9 repelling beads joined by 9 springs

Classical beads a to i move in three dimensions. Each of the springs ab, bc, bi, cd, ch, de, dh, ef, eg has the energy r²/2, and each of the 36 pairs of beads adds −ln r, r being their distance. Springs can cross. Enclose the lowest energy E₀.

Bounds are rounded outwards (lower ones down, upper ones up), the best c down, and energies in other dimensions up. Gaps come from the printed bounds.

For any w > 0, −ln r ≥ m(w) − wr²/2 with m = (1 + ln w)/2, and equality at w = 1/r². Giving each pair a weight w leaves Σ m(w) plus a quadratic form in the positions, with the matrix Ω = L − L(w), where L is the springs' graph Laplacian and L(w) that of the weights. So Ω ⪰ 0 proves E₀ ≥ Σ m(w).

Equal weights. The degrees are 1, 3, 3, 3, 3, 1, 1, 2, 1, and det(λ − L) = λ(λ − 1)²(λ − 3)²(λ² − 5λ + 1)(λ² − 5λ + 3). Its lowest nonzero root, 0.20871, must cover the eigenvalue 9w of L(w), so w = 0.02319 and E₀ ≥ −49.76.

Paths. There are 9, 10, 9, 4, 4 pairs at graph distances D = 1, 2, 3, 4, 5. Try w = c/D². By Cauchy–Schwarz a pair's r² is at most D times the sum of r² along a shortest path, so it loads each spring there by c/D, shared equally among such paths. The loads, divided by c, are
bc de: 1 + 4/2 + 5/3 + 4/4 + 4/5 = 6.4667
cd: 1 + 2/2 + 5/3 + 4/4 + 4/5 = 5.4667
ab bi ef eg: 1 + 2/2 + 2/3 + 1/4 + 2/5 = 3.3167
ch dh: 1 + 1/2 + 2/3 = 2.1667
Loads up to 1 keep Ω ⪰ 0, so c ≈ 0.1546. The unrounded c gives m ≈ −0.4333, −1.1265, −1.5319, −1.8196, −2.0428 and E₀ ≥ −44.41. Testing Ω directly allows c = 0.2072, for −39.14.

Free weights. E is convex in the Gram matrix of the beads, so its minimum in 8 dimensions is easy to find, and its unrounded distances give the best w, here rounded down.
pairs | D | r | w | m
ab bi ef eg | 1 | 1.661 | 0.362 | −0.0081
bc de | 1 | 2.814 | 0.126 | −0.5357
cd | 1 | 2.468 | 0.164 | −0.4039
ch dh | 1 | 1.234 | 0.656 | 0.2892
ac ci df dg | 2 | 4.257 | 0.0551 | −0.9493
ai fg | 2 | 2.004 | 0.249 | −0.1952
bd ce | 2 | 5.282 | 0.0358 | −1.1649
bh eh | 2 | 4.048 | 0.061 | −0.8984
ad cf cg di | 3 | 6.682 | 0.0223 | −1.4016
ah fh gh hi | 3 | 5.465 | 0.0334 | −1.1996
be | 3 | 8.095 | 0.0152 | −1.5932
ae bf bg ei | 4 | 9.473 | 0.0111 | −1.7504
af ag fi gi | 5 | 10.837 | 0.00851 | −1.8833
Ω has the diagonal 0.25, 2.016, 1.863, 1.863, 2.016, 0.25, 0.25, 0.432, 0.25, and exact elimination finds only the positive pivots 0.250, 0.388, 0.465, 0.887, 1.40, 0.002, 0.001, 0.001. So E₀ ≥ −35.777. Weights of 14 digits (0.01 s) give −35.738448, and with the best of 150 descents in 3D,
−35.738448 ≤ E₀ ≤ −35.738447.

Relative to the spring energy, which the virial theorem fixes at 18, the gap is 78% with equal weights, 48% with paths, 19% with the best c and under 0.0001% with free weights. The relaxed optimum spans 3 dimensions (numerically), with Σx² = 151, 2.01, 2.01 along its principal axes. The best energies found in 1D (−19.0780) and in 2D (−35.7381) obey the same bound.